Quantum Max Cut on a graph with 10 vertices and 14 edges

On 10 qubits, hᵢⱼ = (1 − SWAPᵢⱼ)/2 projects on a singlet. Bound the top eigenvalue λ of Σ hᵢⱼ over the 14 edges 1–2, 1–3, 2–3, 3–4, 3–6, 3–7, 3–8, 3–9, 3–10, 4–5, 5–6, 5–7, 5–8, 9–10.

Bounds are rounded outwards (lower ones down, upper ones up). Percentages come from the printed bounds, and the share of λ that the matching achieves is rounded down.

Any state's score bounds λ from below. A maximum cut, {1,2,4,6…10} | {3,5}, misses 1–2, 9–10, and scores 12/2 as a product state. Singlets on the matching 1–2, 3–8, 4–5, 9–10 leave 1/4 on the other edges, and score 4 + 10/4 = 6.5.

From above, a star of d edges has Σh ≤ (d+1)/2, so the positive parts of 2⟨h⟩ − 1 form a fractional matching. Its dual, yᵢ + yⱼ ≥ 1 with y = 1 on {1,3,5,10} (0 elsewhere), gives λ ≤ (14 + 4)/2 = 9.

Squares of Hermitian operators are nonnegative, and expand by h² = h and {hᵢⱼ, hᵢₖ} = (hᵢⱼ + hᵢₖ − hⱼₖ)/2. Images are under the 192 symmetries generated by (9 10), (1 2), (1 9)(2 10), (7 8), (6 7) and (4 6).
  (5 − 2(h₃,₄ + h₃,₆ + h₃,₇ + h₃,₈))² = 25 − 10(h₃,₄ + h₃,₆ + h₃,₇ + h₃,₈) − 2(h₄,₆ + h₄,₇ + h₄,₈ + h₆,₇ + h₆,₈ + h₇,₈), weight 3
  (5 − 2(h₄,₅ + h₅,₆ + h₅,₇ + h₅,₈))² = 25 − 10(h₄,₅ + h₅,₆ + h₅,₇ + h₅,₈) − 2(h₄,₆ + h₄,₇ + h₄,₈ + h₆,₇ + h₆,₈ + h₇,₈), weight 3
  (3 − 2(h₁,₂ + h₁,₃ + h₂,₃))² = 9 − 6(h₁,₂ + h₁,₃ + h₂,₃), weight 5, 2 images
The weighted sum is ≥ 0, with constant 3×25 + 3×25 + 2×5×9 = 240. Dropping non-edges, each coefficient of −h should reach 30:
  1–2, 9–10: 5×6 = 30
  1–3, 2–3, 3–9, 3–10: 5×6 = 30
  3–4, 3–6, 3–7, 3–8: 3×10 = 30
  4–5, 5–6, 5–7, 5–8: 3×10 = 30
So λ ≤ 240/30 = 8.

An eigenstate of total spin 1 attains this, so λ = 8 exactly, and the stars are 13% off. At level k of a hierarchy, a semidefinite program finds the best sum of squares of degree-k polynomials in Paulis or swaps:
  Pauli level 1 (9 moments): λ ≤ 11.7501, 47% off
  swap level 1 (46 moments): λ ≤ 8.00001, <0.001% off

Total spin 5 scores 0. For each lower total spin S, the top eigenvalue, and its bound from swap level 1 with ⟨hS²⟩ = S(S+1)⟨h⟩ imposed:
  S = 4, irrep [9,1], dimension 10 − 1 = 9: x/2 ≈ 4.562, where x² − 10x + 8 = 0; bound 4.562
  S = 3, irrep [8,2], dimension 45 − 10 = 35: x/2 ≈ 6.957, where x³ − 24x² + 155x − 204 = 0; bound 6.959
  S = 2, irrep [7,3], dimension 120 − 45 = 75: 7.471; bound 7.533
  S = 1, irrep [6,4], dimension 210 − 120 = 90: 8.000; bound 8.001
  S = 0, irrep [5,5], dimension 252 − 210 = 42: 7; bound 7.001
Only S = 1 has a bound reaching λ.

By the printed squares alone, the matching achieves 6.5/8 ≥ 81.2% of λ.